A two-dimensional donor in a disc with a harmonic potential: local-energy bounds

In effective atomic units, H = −½∇² − 1/r + 0.005r² acts in the 2D continuum region r < 5, with ψ = 0 at r = 5. States go as e^(imφ). Bound E, the lowest level with m = −1, from both sides. Levels are counted within that sector.

Bounds, including intermediate ones, are rounded outwards (lower ones down, upper ones up). Gaps and shortfalls come from the printed numbers.

The term 0.005r² is at least 0. Removing the wall at r = 5 lowers every level, to the Coulomb level n = 1 + 1/2 = 3/2, so E ≥ −1²/(2·1.5²) ≥ −0.2223. A share 0.87 of the kinetic energy holds −1/r above its level n = 3/2, −(2/9)/0.87. The other 0.13 sees the empty cavity, whose lowest level exceeds 0.2936, so E ≥ 0.13·0.2936 − (2/9)/0.87 ≥ −0.2173. The tangent 1/r ≤ (15/32)/r² + 8/15 turns the empty cavity's Bessel order 1 into 1/4. That function's first positive zero exceeds 2.78, so E ≥ 2.78²/50 − 8/15 ≥ −0.3788.

Put r = 5x and write the radial function as r f(x). On 0 < x < 1,
  Hf = [−4x f″ − 12f′ − (40 − 25x³)f]/(200x).
The boundary condition is f(1) = 0. If f > 0 inside, E lies between the extremes of the local energy e = Hf/f (Barta). For e to stay finite, f needs f′(0) = −(10/3)f(0) (the cusp) and f″(1) = −3f′(1).

For f = a₀ + a₁x + a₂x² + a₃x³ that means 10a₀ + 3a₁ = 0, a₀ + a₁ + a₂ + a₃ = 0 and 3a₁ + 8a₂ + 15a₃ = 0, so f = 21 − 70x + 75x² − 26x³ = (1 − x)(21 − 49x + 26x²). It has a zero between 0 and 3/4, since f(3/4) = −9/32, and gives no bound.

Degree 5 allows:
  f = (1 − x)(18 − 42x + 43x² − 21x³ + 4x⁴) = 18 − 60x + 85x² − 64x³ + 25x⁴ − 4x⁵,
  f′ = −60 + 170x − 192x² + 100x³ − 20x⁴,
  f″ = 170 − 384x + 300x² − 80x³,
  200x·Hf = −320x + 440x² + 610x³ − 1940x⁴ + 2285x⁵ − 1600x⁶ + 625x⁷ − 100x⁸,
  e = (−64 + 24x + 146x² − 242x³ + 215x⁴ − 105x⁵ + 20x⁶)/(720 − 1680x + 1720x² − 840x³ + 160x⁴).
Expand both polynomials in x^j(1 − x)^(6 − j):
j | numerator | denominator | ratio
0 | −64 | 720 | −0.089
1 | −360 | 2640 | −0.136
2 | −694 | 4120 | −0.168
3 | −698 | 3640 | −0.192
4 | −355 | 1960 | −0.181
5 | −81 | 600 | −0.135
6 | −6 | 80 | −0.075
The denominators are positive, so f has no other zero and e is a weighted mean of the ratios. Rows 3 and 6 prove −0.192 ≤ E ≤ −0.075. Subdivision sharpens that to −0.169 ≤ E ≤ −0.075, with e least near x = 0.60.

Degree 9 does better:
  f = (1 − x)(495 − 1155x + 1370x² − 1135x³ + 814x⁴ − 524x⁵ + 268x⁶ − 89x⁷ + 14x⁸) = 495 − 1650x + 2525x² − 2505x³ + 1949x⁴ − 1338x⁵ + 792x⁶ − 357x⁷ + 103x⁸ − 14x⁹,
  f′ = −1650 + 5050x − 7515x² + 7796x³ − 6690x⁴ + 4752x⁵ − 2499x⁶ + 824x⁷ − 126x⁸,
  f″ = 5050 − 15030x + 23388x² − 26760x³ + 23760x⁴ − 14994x⁵ + 5768x⁶ − 1008x⁷,
  200x·Hf = −14800x + 49300x² − 74529x³ + 68110x⁴ − 35419x⁵ − 4341x⁶ + 30045x⁷ − 32026x⁸ + 20360x⁹ − 8925x¹⁰ + 2575x¹¹ − 350x¹²,
  e = (−14800 + 34500x − 40029x² + 28081x³ − 7338x⁴ − 11679x⁵ + 18366x⁶ − 13660x⁷ + 6700x⁸ − 2225x⁹ + 350x¹⁰)/(99000 − 231000x + 274000x² − 227000x³ + 162800x⁴ − 104800x⁵ + 53600x⁶ − 17800x⁷ + 2800x⁸).
Expand both polynomials in x^j(1 − x)^(10 − j):
j | numerator | denominator | ratio
0 | −14800 | 99000 | −0.149495
1 | −113500 | 759000 | −0.149539
2 | −395529 | 2650000 | −0.149256
3 | −826151 | 5529000 | −0.149421
4 | −1141583 | 7631800 | −0.149582
5 | −1090230 | 7291000 | −0.149531
6 | −730294 | 4890600 | −0.149326
7 | −340535 | 2279600 | −0.149384
8 | −106055 | 709000 | −0.149584
9 | −19929 | 133400 | −0.149393
10 | −1734 | 11600 | −0.149483
Rows 8 and 2 prove −0.149584 ≤ E ≤ −0.149256. Subdivision sharpens that to −0.149499 ≤ E ≤ −0.149427, with e least near x = 0.02.

The next level in the sector is Δ ≈ 0.628 higher. Polynomials fitted to flatten e about a numerical solution's energy, checked exactly, give:
degree | lower | upper | gap/Δ | seconds
5 | −0.167 | −0.123 | 0.070 | 0.007
7 | −0.1501 | −0.1487 | 0.0022 | 0.01
9 | −0.149458 | −0.149435 | 3.7e-5 | 0.01
11 | −0.14944697 | −0.14944661 | 5.7e-7 | 0.02

At E ≈ −0.1494 the eigenfunction's series begins 1 − 3.33x + 5.10x² − 5.06x³ + 3.96x⁴ − 2.81x⁵, and f/495 begins 1 − 3.33x + 5.10x² − 5.06x³ + 3.94x⁴ − 2.70x⁵. The printed f of degree 9 has ⟨r⟩ ≈ 2.165, against 2.165 for the eigenfunction (both uncertified). Its bounds are 1.1e-4 Δ apart, while its mean energy agrees with E to 1e-8 Δ. The comparison bounds fall short of the best upper bound by 0.12 Δ (free atom), 0.11 Δ (shared kinetic energy) and 0.37 Δ (inverse-square tangent).

The sector's lowest level of H + gr² is concave in g, with slope ⟨r²⟩. Local-energy bounds put it above −0.144039 at g = 0.001, above −0.154908 at g = −0.001 and below −0.149446 at g = 0. The two chords give 5.407 ≤ ⟨r²⟩ ≤ 5.462.